Metropolis dynamics of a binary source with two bits of memory

A doubly infinite stationary sequence of bits continues with a 1 after 00, 01, 10 and 11 with probabilities 3/4, 1/4, 1/3 and 2/3. Each site flips at the rate min(1, new probability/old probability). Bound the generator's gap Δ in equilibrium.

All bounds are rounded outwards (lower ones down, upper ones up). The percentage width comes from the printed bounds.

Minus the generator is H = Σhᵢ, where hᵢ flips site i (the dot), and is a projector times the sum g of its two rates:
context | 0 → 1 | 1 → 0 | g
00·00 | 1 | 1/24 | 25/24
00·01 10·00 | 1 | 1/4 | 5/4
00·10 01·00 10·11 11·01 | 4/9 | 1 | 13/9
00·11 11·00 | 1 | 3/8 | 11/8
01·01 10·10 | 2/27 | 1 | 29/27
01·10 | 8/27 | 1 | 35/27
01·11 11·10 | 1 | 9/16 | 25/16
10·01 | 2/3 | 1 | 5/3
11·11 | 1 | 3/32 | 35/32

Path coupling gives Δ ≥ κ if a one-site difference between two copies always heals faster, by κ, than it spreads. It spreads to a neighbour at the difference of that neighbour's two flip rates. The worst contexts, one for each net rate:
context | healing rate | spreading rates at offsets −2,−1,1,2 | net
0100·0011 | 25/24 | 10/27, 25/27, 25/27, 5/9 | −125/72
1100·0011 | 25/24 | 5/9, 25/27, 25/27, 5/9 | −415/216
1001·0101 | 29/27 | 10/27, 23/24, 25/27, 3/4 | −139/72
0101·0101 | 29/27 | 19/27, 3/4, 25/27, 3/4 | −37/18
0001·0101 | 29/27 | 5/9, 23/24, 25/27, 3/4 | −457/216
So it fails.

On 2 free sites (in parentheses) between fixed ones, the slowest blocks of H are
00(00,01,10,11)00: [[144,−72,−72,0], [−3,35,0,−32], [−3,0,35,−32], [0,−72,−72,144]]/72, eigenvalues 0, 35/72, 2, 179/72
00(00,01,10,11)01 (and 1 more with this spectrum): [[432,−216,−216,0], [−54,150,0,−96], [−9,0,25,−16], [0,−216,−216,432]]/216, characteristic polynomial x(x − 2)(7776x² − 21852x + 6925), eigenvalues 0, 0.364, 2, 2.45
01(00,01,10,11)10: [[64,−32,−32,0], [−432,864,0,−432], [−432,0,864,−432], [0,−243,−243,486]]/432, characteristic polynomial x(x − 2)(216x² − 707x + 311), eigenvalues 0, 0.524, 2, 2.75
10(00,01,10,11)01: [[216,−108,−108,0], [−27,35,0,−8], [−27,0,35,−8], [0,−108,−108,216]]/108, eigenvalues 0, 35/108, 2, 251/108
11(00,01,10,11)11: [[256,−128,−128,0], [−288,576,0,−288], [−288,0,576,−288], [0,−27,−27,54]]/288, characteristic polynomial x(x − 2)(144x² − 443x + 179), eigenvalues 0, 0.478, 2, 2.60

On 3 free sites, the slowest blocks of H are
01(000,001,010,011,100,101,110,111)01 (and 1 more with this spectrum): [[1056,−432,−432,0,−192,0,0,0], [−108,172,0,−32,0,−32,0,0], [−108,0,268,−32,0,0,−128,0], [0,−432,−432,1296,0,0,0,−432], [−432,0,0,0,1152,−288,−432,0], [0,−432,0,0,−432,1296,0,−432], [0,0,−432,0,−162,0,786,−192], [0,0,0,−243,0,−243,−432,918]]/432, eigenvalues 0, 0.371, 1.07, 1.88, 2.26, …
10(000,001,010,011,100,101,110,111)01: [[648,−216,−216,0,−216,0,0,0], [−54,294,0,−96,0,−144,0,0], [−9,0,41,−16,0,0,−16,0], [0,−216,−216,528,0,0,0,−96], [−54,0,0,0,294,−144,−96,0], [0,−216,0,0,−216,496,0,−64], [0,0,−216,0,−216,0,528,−96], [0,0,0,−216,0,−216,−216,648]]/216, eigenvalues 0, 0.325, 1.04, 1.99, 2.58, …

The transfer matrix on 00, 01, 10, 11 is [[3,9,0,0], [0,0,9,3], [8,4,0,0], [0,0,4,8]]/12. From (x − 1)(144x³ + 12x² − 25) = 0 its top eigenvalue is 1, with left vector (32, 36, 36, 27) and right (1, 1, 1, 1). So P(000) = 8/131, P(001) = 24/131, P(010) = 27/131, P(011) = 9/131, P(100) = 24/131, P(101) = 12/131, P(110) = 9/131, P(111) = 18/131.

Upper bounds. A test function Σₓe^(ikx)uₓ gives Δ ≤ f/S, its Dirichlet form over its variance, per site. Below, [w] is 1 where the string w occurs and 0 elsewhere. For u = [1001] at k = 2π/3, f sums probability × rate × |change|² over one direction of each move that contributes: 000(1→0)001 9/524 × 1/24 × 1; 100(1→0)000 9/524 × 1/24 × 1; 100(1→0)001 27/524 × 1/24 × 4; 100(1→0)01 9/262 × 1/4 × 1; 100(1→0)10 3/262 × 1 × 1; 100(1→0)11 3/131 × 3/8 × 1; 10(1→0)001 9/262 × 1/4 × 1; 10(1→0)1 3/131 × 1 × 1; 1(1→0)01 3/131 × 1 × 1; 01(1→0)001 3/262 × 1 × 1; 11(1→0)001 3/131 × 3/8 × 1. S is the Fourier sum of the covariances at all distances, and both come from unrounded values. The best few distinct bounds from each length of string, with k the best multiple of π/2 or π/3 for each u:
u | mean | covariance at distance 0, 1, … | k | S | f | Δ ≤
[0] | 68/131 | 0.250, −432/17161, −39/17161 | 2π/3 | 0.392 | 107/524 | 0.521
[00] | 32/131 | 0.185, 24/17161, −762/17161 | 2π/3 | 0.329 | 39/262 | 0.453
[11] | 27/131 | 0.164, 0.0949, 843/17161 | 0 | 0.560 | 42/131 | 0.573
[001] | 24/131 | 0.150, −576/17161, −576/17161 | 2π/3 | 0.3203 | 49/262 | 0.584
[010] | 27/131 | 0.164, −729/17161, 621/68644 | 2π/3 | 0.2906 | 19/131 | 0.500
[1001] | 18/131 | 0.119, −324/17161, −324/17161, 0.0326 | 2π/3 | 0.255 | 237/2096 | 0.444
Optimizing u on 3, 4, 5, 7, 9 sites (4, 8, 16, 64, 256 parameters, 0.5 s) gives Δ ≤ 0.330, 0.313, 0.309, 0.305, 0.305 at k = 11π/16, 11π/16, 2π/3, 2π/3, 2π/3.

Lower bounds. Let εₘ be the least nonzero level of m consecutive terms with the worst fixed boundary. Terms more than 2 apart commute, so their products are ≥ 0, and ‖h‖ ≤ 5/3. Squaring the block and adding its translates, as Knabe did, then gives Δ ≥ (mεₘ − 2² × 5/3)/(m − 2), which no length below makes positive. More flexibly, a semidefinite program makes Σᵢⱼhᵢhⱼ/(m − |i − j|) − γΣhᵢ/m + Y⊗1 − 1⊗Y ≥ 0 on the block, where Y acts on the excited states of m − 1 terms, within each class of strings that they connect. Over all translates Y cancels and only distant products are missing, so H² ≥ γH and Δ ≥ γ.
m | largest matrix | εₘ ≥ | that boundary | unknowns in Y | γ | seconds
3 | 8 | 0.3246 | 10…01 | 96 | 0.190 | 0.07
4 | 16 | 0.3318 | 01…01 | 448 | 0.236 | 0.1
5 | 32 | 0.2928 | 10…01 | 1920 | 0.266 | 2
6 | 64 | 0.2854 | 10…01 | 7936 | 0.285 | 66
7 | 128 | 0.2965 | 01…01 | – | not run | 0.09
8 | 256 | 0.2883 | 00…01 | – | not run | 0.4

What mattered at m = 5. Each version of that inequality is limited by a worst block state (uncertified), whose products at distance 0, 1, … add up to about the best γ, in units of its energy. With Y = 0 it has 20, 23, 14, 23, 20% of its energy on successive terms, whereas Y forces equal shares.
version | % of its energy in the leading contexts | products by distance | γ
Y = 0 | 00·01: 21, 10·00: 21, 01·01: 15, 10·10: 15, the rest: 28 | 1.236, −0.938, −0.319, 0.016, 0.005 | none
no products beyond distance 2 | 01·01: 21, 10·10: 21, 00·00: 14, 00·10: 8, the rest: 36 | 1.220, −0.813, −0.201 | 0.205
full | 01·01: 16, 10·10: 16, 00·00: 11, 00·10: 10, the rest: 47 | 1.259, −0.758, −0.276, 0.029, 0.012 | 0.266

So 0.285 ≤ Δ ≤ 0.305, a width of 6.6% of the upper bound.